Bounds on the spin states of a ligand-bridged pair of ions of spin 1/2 and 3/2

The cluster has five orbitals and six electrons, with model parameters in eV:
- ion A: orbital d₁ at ε = 1; U = 4
- ligand L: orbital p at ε = −3; U = 3
- ion B: orbitals d₁, d₂ and d₃ at ε = −4.6; U = 4, J = 0.6
Each atom has Σ εᵢnᵢ + U Σ nᵢ↑nᵢ↓, plus Kanamori's (U − 5J/2)nᵢnⱼ − 2J Sᵢ·Sⱼ + J(c†ᵢ↑c†ᵢ↓cⱼ↓cⱼ↑ + h.c.) for each pair of its orbitals. The hopping −t Σσ (c†ᵢσ cⱼσ + h.c.) has t = 0.6 for A(d₁)–L(p) and B(d₁)–L(p).

E(S) is this finite model's lowest energy with total spin S, measured from −9.2 eV, the rounded minimum without hopping. Which spin is lowest, and how much of the Hilbert space does a proof need?

Bounds are rounded outwards (lower ones down, upper ones up, after a tiny safety margin that can shift even round values). Differences and percentages come from the printed numbers, and those marked ≤ are rounded up.

Write n(s) for an atom with n electrons and spin s. The atomic multiplets used below are
- A: 0(0) at 0; 1(1/2) at 1; 2(0) at 6
- L: 0(0) at 0; 1(1/2) at −3; 2(0) at −3
- B: 2(1) at −7; 3(3/2) at −7.2; 3(1/2) at −5.4; 4(1) at −2.2; 4(0) at −1

Sort the states of spin S into classes by the multiplet on each atom. If a state's parts have lengths xₖ, then ⟨H⟩ ≥ Σ fₖxₖ² − 2Σ τₖₗxₖxₗ, where fₖ is class k's atomic energy and τₖₗ, for l < k, is the norm of the hopping between two classes. So this comparison matrix's lowest eigenvalue bounds E(S) from below. H also conserves the parity of the electron count in each of {A(d₁), L(p), B(d₁)}, B(d₂) and B(d₃), so each parity sector can have its own matrix, and E(S) is at least the least of their bounds. Numerically a lowest state lies in (even, odd, odd) for S = 1 and 2. There the matrix has nine classes for S = 1 and three classes for S = 2.

class | A L B | f | τ to earlier rows, S = 1 | τ to earlier rows, S = 2 | x² at the bound, S = 1 | true weight
1 | 1(1/2) 2(0) 3(3/2) | 0 | – | – | 0.967 | 0.971
2 | 1(1/2) 2(0) 3(1/2) | 1.8 | – | no such state | 0.002 | <10⁻⁵
3 | 0(0) 2(0) 4(1) | 4 | – | no such state | 0.0007 | 0.0004
4 | 1(1/2) 1(1/2) 4(1) | 5 | 0.600 to 1, 0.600 to 2, 0.849 to 3 | 0.600 to 1 | 0.016 | 0.014
5 | 2(0) 1(1/2) 3(3/2) | 5 | 0.600 to 1 | 0.600 to 1 | 0.014 | 0.014
6 | 2(0) 2(0) 2(1) | 5.2 | 0.693 to 5 | no such state | 0.0003 | 0.0002
7 | 1(1/2) 1(1/2) 4(0) | 6.2 | 0.600 to 2 | no such state | 0.00002 | <10⁻⁵
8 | 2(0) 1(1/2) 3(1/2) | 6.8 | 0.600 to 2, 0.490 to 6 | no such state | 0.00003 | <10⁻⁵
9 | 2(0) 0(0) 4(1) | 13 | 0.849 to 4, 0.693 to 5, 0.490 to 8 | no such state | 0.0002 | 0.0002

With their entries unrounded, the matrices' lowest eigenvalues are at least −0.1494 and −0.1401. Next, keep all states below a cut in f. Alone they give an upper bound. Keeping their coupling to the rest, whose own block is replaced by floors from its comparison matrix, gives a lower bound. For S = 1 the cuts keep 1, 6, 22 and 36 of 45 states. The last row is a verified diagonalization, and the others took 0.1 s in all.

method | E(1) | E(2)
classes by charge alone | ≥ −0.2194 | ≥ −0.1401
classes by multiplet | ≥ −0.1516 | ≥ −0.1401
classes by multiplet and parity | ≥ −0.1494 | ≥ −0.1401
cut at 1 eV | [−0.150, 0.001] | [−0.141, 0.001]
cut at 3 eV | [−0.150, 0.001] | [−0.141, 0.001]
cut at 6 eV | [−0.1450, −0.1428] | [−0.1401, −0.1400]
cut at 10 eV | [−0.1450, −0.1428] | [−0.1401, −0.1400]
all states | [−0.14499, −0.14498] | [−0.14008, −0.14007]

For S = 1 the multiplet bound in the sector shown misses the last row's upper end by 0.00442 eV, or 3.0% of |E(1)|, which measures the gain from hopping. Making the true state's couplings between classes all negative changes nothing, so the slack comes from its parts not attaining the norms and floors. The ground state is a triplet, as the same diagonalization puts the spins not shown at or above 1.618 eV, and the quintet is 4.90 to 4.92 meV higher. Given its upper bound, the rows down to classes by charge alone already exclude the other spin shown.

With every hopping scaled, the bound by multiplet and parity and a numerical eigenvector give these brackets.

factor | E(1) | E(2) | width/|E(1)|
0.25 | [−0.00903, −0.00900] | [−0.00899, −0.00898] | ≤0.34%
0.5 | [−0.03634, −0.03606] | [−0.03575, −0.03574] | 0.78%
1.5 | [−0.352, −0.328] | [−0.30536, −0.30535] | 7.3%
2 | [−0.660, −0.589] | [−0.52159, −0.52158] | 12%